Error bounds on the occupation of 5π in CuCN

CuCN is linear, in the order Cu–C–N along z. It has Cu–C = 1.84 Å and C–N = 1.17 Å. Ĥ is the Coulomb Hamiltonian of 8 electrons (34 more are frozen) in 8 orbitals: 10σ² 11σ² 4π⁴ of Hartree–Fock (RHF) in def2-TZVP, and the span of their 4 most occupied MP2 natural virtuals. Its rounded integrals define a finite-basis problem, not the continuum one. Energies are in mEh, with totals counted from E(RHF) = −1731.275 Eh. The Fock levels are 10σ −531 (60% on N), 11σ −444, 4π −411 (54% on N), 5π 372 (54% on C), 12σ 531 and 13σ 1135. Percentages are uncertified weights of orbitals on atoms and, below, of vectors in excitations i → a of the RHF determinant (only the largest are listed).

ψ is the lowest of 492 ¹A₁ states (in C₂v), and A is the occupation of 5π, the number of electrons in that shell. Operators are projected on these states. Enclose ⟨A⟩ in ψ from the means E, a and standard deviations σ, Δ of Ĥ, A in trial states φ: the normalized Møller–Plesset wavefunctions through a given order. A sharp floor under the second level may be used. Bounds are rounded outwards. Widths are taken from the printed bounds; other table entries, intermediate steps and diagnostics use unrounded values.

As an exception, ratios quoted in the text come from the printed numbers. Bounds on sin θ are rounded up, and the worst-case cos θ down.

The one-electron matrix of A has the rounded eigenvalues 0 (×6), 1 (×2). Filling the unrounded ones from either end with 4 pairs gives A₋ = 0 ≤ A ≤ A₊ = 4. The determinant is an eigenstate of A, with Δ = 0, and its σ² = 439² is 50% 4π² → 5π², 17% 11σ 4π → 5π 13σ and 15% 10σ 4π → 5π 13σ. The second ¹A₁ level (98% 4π → 5π), rounded down, is β = 306. A verified Cholesky factorization of Ĥ − β plus a rank-one term proves that only ψ lies below it (this step needs the whole matrix, and is not timed below).

Write ψ = φ cos θ + χ sin θ, with χ ⊥ φ. Any admixture of levels above β adds to the spread of φ's energy, so (Temple, Eckart) tan θ ≤ σ/(β − E), which for order 1 is 161.8/(306 + 95.4): at worst, sin θ = 0.3739 and cos θ = 0.9274. If B ⪰ 0 has mean b in φ, Cauchy–Schwarz gives ⟨B⟩ ≥ ⟨ψ|B|φ⟩²/b ≥ (b cos θ − Δ sin θ)²/b for a positive bracket (Weinhold). Here a = 0.088 and Δ = 0.3956. For B = A the bracket is 0.088×0.9274 − 0.3956×0.3739 = −0.066, which adds nothing to A₋. For B = 4 − A the bracket is 3.912×0.9274 − 0.3956×0.3739 = 3.480, so ⟨A⟩ ≤ 4 − 3.480²/3.912 ≈ 0.91.

The same steps for each trial state, with the milliseconds taken to find it, give:
φ | dimension | ms | E | σ | a | Δ | sin θ ≤ | lower | upper
RHF | 1 | <0.1 | 0.0 | 439 | 0.000 | 0 | 0.821 | A₋ | 2.70
order 1 | 51 | 0.3 | −95.4 | 162 | 0.088 | 0.396 | 0.374 | A₋ | 0.91
order 2 | 333 | 0.5 | −103.9 | 38.7 | 0.097 | 0.425 | 0.0941 | 0.03 | 0.22
order 3 | 485 | 0.7 | −104.6 | 15.7 | 0.104 | 0.443 | 0.0383 | 0.073 | 0.144
order 4 | 492 | 0.9 | −104.8 | 7.36 | 0.108 | 0.453 | 0.0180 | 0.092 | 0.126
order 6 | 492 | 1 | −104.8 | 1.69 | 0.1108 | 0.458 | 0.00412 | 0.1070 | 0.1147
order 8 | 492 | 1 | −104.8 | 0.407 | 0.1113 | 0.459 | 0.000992 | 0.1104 | 0.1123

The width at order 8 is 1.7% of 0.111, the distance from RHF's 0 to the uncertified true 0.111.

Diagonalization (uncertified) gives E₀ = −104.83 and ⟨A⟩ = 0.11148, and locates the slack. For some of the trial states, the table compares the bound on sin θ that an exact E₀ would allow with the true value, and then shows what the error χ is made of and how much it changes ⟨A⟩:
φ | E − E₀ | Eckart's √((E − E₀)/(β − E₀)) | true sin θ | χ | cosine of χ and (A − a)φ | linear term, sin 2θ ⟨χ, Aφ⟩ | ⟨A⟩ − a
order 1 | 9.4 | 0.16 | 0.073 | 54% doubles | 0.19 | 0.011 | 0.023
order 2 | 0.96 | 0.049 | 0.030 | 72% doubles | 0.48 | 0.012 | 0.014
order 3 | 0.20 | 0.023 | 0.015 | 77% doubles | 0.51 | 0.0067 | 0.0072
order 4 | 0.048 | 0.011 | 0.0075 | 80% doubles | 0.43 | 0.0029 | 0.0030
order 6 | 0.0029 | 0.0027 | 0.0019 | 83% doubles | 0.40 | 0.00070 | 0.00070

At order 2, the bound on sin θ is 3.1 times the truth: it allows for an error only 411 above E₀, while the root-mean-square excitation is 1280.

With order 8's sin θ ≤ 0.000992, other observables are bounded too:
observable | range | RHF | a | Δ | lower | upper
kinetic energy, ½Σp² over the 8 active electrons (in Eh) | [12.6, 35.6] | 23.292 | 23.356 | 4.37 | 23.347 | 23.365
spatial extent, Σr² over the 8 active electrons, about the centre of nuclear charge (in a₀²) | [60, 169] | 111.863 | 111.834 | 10.8 | 111.812 | 111.856

Varying C–N, with new orbitals, order 8 gives:
C–N | β − E | σ | sin θ ≤ | range | a | Δ | lower | upper
1.00 Å | 555 | 0.171 | 0.000308 | [0, 4] | 0.06962 | 0.361 | 0.06940 | 0.06985
1.17 Å | 411 | 0.407 | 0.000992 | [0, 4] | 0.1113 | 0.459 | 0.1104 | 0.1123
1.30 Å | 332 | 0.728 | 0.00220 | [0, 4] | 0.1518 | 0.536 | 0.1494 | 0.1542
1.40 Å | 286 | 1.15 | 0.00402 | [0, 4] | 0.1898 | 0.599 | 0.1850 | 0.1947

So ⟨A⟩ rises at each step from 1.00 Å to 1.40 Å.